A moment bootstrap for the t–J–V model on the three-leg ladder at n = 1/2

Spin-½ electrons move on an infinite one-dimensional lattice with sites A, B and C in each cell, and the operators c are projected so that no site is doubly occupied. Each cell's bonds, with the far end's cell offset in brackets, are of three types:
  α (legs): A–A(1), C–C(1)
  β (legs): B–B(1)
  γ (rungs): A–B, B–C
Coordination numbers are 3 for A and C, and 4 for B.

  H = Σ_bonds [−t T_ij + V n_i n_j + J(S_i·S_j − (1/4) n_i n_j)],

with T_ij = Σ_σ (c†_iσ c_jσ + h.c.), n_i = n_i↑ + n_i↓ and S_i the spin at i. Here t = 1, V = 3 and J = 2. There are n = 1/2 electrons per site, or 3/2 per cell, and e is the ground-state energy per site. Which families of operators raise the lower bound on e most?

Bounds on e are rounded outwards (lower ones down, upper ones up). Gaps and percentages come from the rounded bounds.

For any operators O_a, the matrix ⟨O_a† O_b⟩ is positive semidefinite. The expectation values (moments) of a ground state averaged over the symmetries of H obey this. So the least energy of all symmetric moments that do, and that have the given density, is a lower bound, which a sum of squares certifies. Sites are named by position, so B1 is site B of cell 1. The equations of motion
  [c↑(A1), H] = −[c↑(A0) + c↑(B1) + c↑(A2)] + 2.5 [n(A0) + n(B1) + n(A2)] c↑(A1) + ([S(A0) + S(B1) + S(A2)]·σ c(A1))↑ + 0.5 n(A1) [c↑(A0) + c↑(B1) + c↑(A2)] − (S(A1)·σ [c(A0) + c(B1) + c(A2)])↑,
  [c↑(B1), H] = −[c↑(B0) + c↑(A1) + c↑(C1) + c↑(B2)] + 2.5 [n(B0) + n(A1) + n(C1) + n(B2)] c↑(B1) + ([S(B0) + S(A1) + S(C1) + S(B2)]·σ c(B1))↑ + 0.5 n(B1) [c↑(B0) + c↑(A1) + c↑(C1) + c↑(B2)] − (S(B1)·σ [c(B0) + c(A1) + c(C1) + c(B2)])↑
suggest which O to try, with σ the Pauli matrices.

Positive density matrices on single bonds, kept throughout, give e ≥ −1.6667. At that optimum the amplitudes g = ⟨c†_i↑ c_j↑⟩ around site B have Σg² = 4 × 0.250² ≈ 0.250, above Pauli's limit ⟨n↑⟩(1 − ⟨n↑⟩) = 0.250 × 0.750 ≈ 0.188. Operators are taken from windows: those of radius 0 to 4, counted in bonds, around the sites A0 A1 hold 2, 6, 12, 18 and 24 sites. Taking as O every c_i and c†_i in the largest window gives −1.0392. That optimum has Σg² = 2 × 0.120² + 2 × 0.165² ≈ 0.083. The site is empty, spin up or spin down with probabilities 0.500, 0.250 and 0.250, and Cauchy–Schwarz limits Σg² to 0.500 × 0.250 ≈ 0.125. With windows of radius 0, 1, 2, 3 and 4 this bound is −1.6667, −1.1903, −1.0856, −1.0475 and −1.0392.

Upper bounds come from trial states. Uncorrelated sites, filled at random, have energy 25/24. A Fermi sea with one fixed spin direction on each site in a doubled cell (a net spin of 0.25 per site, densities that differ by up to 0.90 on equivalent sites) gives e ≤ −0.2189. Matrix-product states of bond dimension 16, 40 and 100 give e ≤ −0.3149, −0.3303 and −0.3374. A gap is the distance from a lower bound to −0.3374, relative to the energy 25/24 + 0.3374 ≈ 1.3791 gained over the uncorrelated sites.

Each round now tries every remaining family and keeps the best. One-site operators fill the window of radius 3, and the others that of radius 2, which has 15 bonds. Here a pair i, j is a bond; a triple i, j, k is any three connected sites; l is two bonds from i; ñ_i = n_i − 2/3. Adjoints and all spin components are included. The 5-site ρ is the density matrix of the sites A0 B0 C0 A1 B1. A ground state also has ⟨[H, O]⟩ = 0, which is tried for number-conserving O of low degree whose equation needs no new moments. Trials above a size limit were skipped. Each entry is the rise of the rounded lower bound, in percent of the distance 0.7018 from −1.0392 to the upper bound, and 0 stands for anything under 0.05.
family | new moments at first | round 1 | round 2 | round 3 | round 4 | round 5
{n_i, S_i, c†_i c_j} | 220 | 45.7 | kept | kept | kept | kept
c_i c_j | 58 | 21.0 | 7.6 | 0.8 | 0.9 | 0
ñ_i c_j | 175 | 45.5 | 4.1 | 3.9 | 2.0 | 8.0
S_i c_j | 260 | 28.2 | 10.7 | 4.1 | 2.3 | kept
S_i S_j | 78 | 0 | 6.9 | 4.7 | kept | kept
ñ_i ñ_j c_k | 1063 | 33.6 | 2.6 | not tried | not tried | not tried
c_i c_j c_k | 614 | 0 | 0 | 0 | 0 | 0
S_i c_l | 443 | 2.0 | 0.1 | 2.4 | 1.1 | not tried
S_i S_l | 139 | 0 | 0.7 | 1.1 | 1.7 | 0.8
5-site ρ | 484 | 31.9 | 16.7 | kept | kept | kept
⟨[H, O]⟩ = 0 | 0 | no equations | 0 | 0.2 | 0.3 | 0.5
Once {n_i, S_i, c†_i c_j} is in, the gain from S_i S_j grows from 0% to 6.9%. Once S_i c_j is in, the gain from ñ_i c_j grows from 2.0% to 8.0%. Most of what ñ_i c_j offered in round 1 is also supplied by {n_i, S_i, c†_i c_j}. Most of what ñ_i ñ_j c_k offered in round 1 is also supplied by {n_i, S_i, c†_i c_j}.

In the ladder each row adds to those above it. The last columns are some uncertified means at one optimum. Sums and limits use their unrounded values.
added | moments | largest matrix | seconds for this solve alone | lower bound | gap | T_ij on α | n_i n_j on α | T_ij on β | T_ij on γ | n_i n_j on γ | Σg² | its Cauchy–Schwarz limit
bonds only | 11 | 2 | <0.1 | −1.6667 | 96% | 1.000 | 0.000 | 1.000 | 1.000 | 0.000 | 0.250 | 0.125
c_i | 41 | 24 | <0.1 | −1.0392 | 51% | 0.659 | 0.000 | 0.479 | 0.661 | 0.000 | 0.083 | 0.125
{n_i, S_i, c†_i c_j} | 261 | 49 | 0.2 | −0.7183 | 28% | 0.594 | 0.159 | 0.540 | 0.569 | 0.137 | 0.077 | 0.124
5-site ρ | 705 | 49 | 0.6 | −0.6011 | 19% | 0.575 | 0.159 | 0.487 | 0.475 | 0.115 | 0.058 | 0.123
S_i S_j | 856 | 64 | 0.9 | −0.5678 | 17% | 0.556 | 0.144 | 0.467 | 0.451 | 0.111 | 0.053 | 0.123
S_i c_j | 1064 | 64 | 2 | −0.5514 | 16% | 0.534 | 0.139 | 0.421 | 0.443 | 0.102 | 0.047 | 0.123
ñ_i c_j | 1323 | 84 | 2 | −0.4954 | 11% | 0.530 | 0.146 | 0.394 | 0.441 | 0.111 | 0.044 | 0.123

From the bound −0.4954 after round 5, leaving out c_i costs 0.0693; S_i c_j costs 0.0586; ñ_i c_j costs 0.0560; 5-site ρ costs 0.0137; {n_i, S_i, c†_i c_j} costs 0.0097; S_i S_j costs 0.0066.

The gap 0.1580 of the best bound splits among the terms of H by the difference of their uncertified means:
term | coefficient per site | mean in the bound | in the best trial state | part of the gap
T_ij on α bonds | −2/3 | 0.5299 | 0.4237 | 0.071
S_i·S_j on α bonds | 4/3 | −0.0846 | −0.0562 | 0.038
n_i n_j on α bonds | 5/3 | 0.1464 | 0.1332 | −0.022
T_ij on β bonds | −1/3 | 0.3938 | 0.3037 | 0.030
S_i·S_j on β bonds | 2/3 | −0.0383 | −0.0238 | 0.010
n_i n_j on β bonds | 5/6 | 0.0789 | 0.0775 | −0.001
T_ij on γ bonds | −2/3 | 0.4409 | 0.3913 | 0.033
S_i·S_j on γ bonds | 4/3 | −0.0552 | −0.0331 | 0.029
n_i n_j on γ bonds | 5/3 | 0.1113 | 0.0931 | −0.030

Result: −0.4954 ≤ e ≤ −0.3374, a gap of 11%. The best mean-field energy found, −0.2189, is too high by 0.1185 to 0.2765.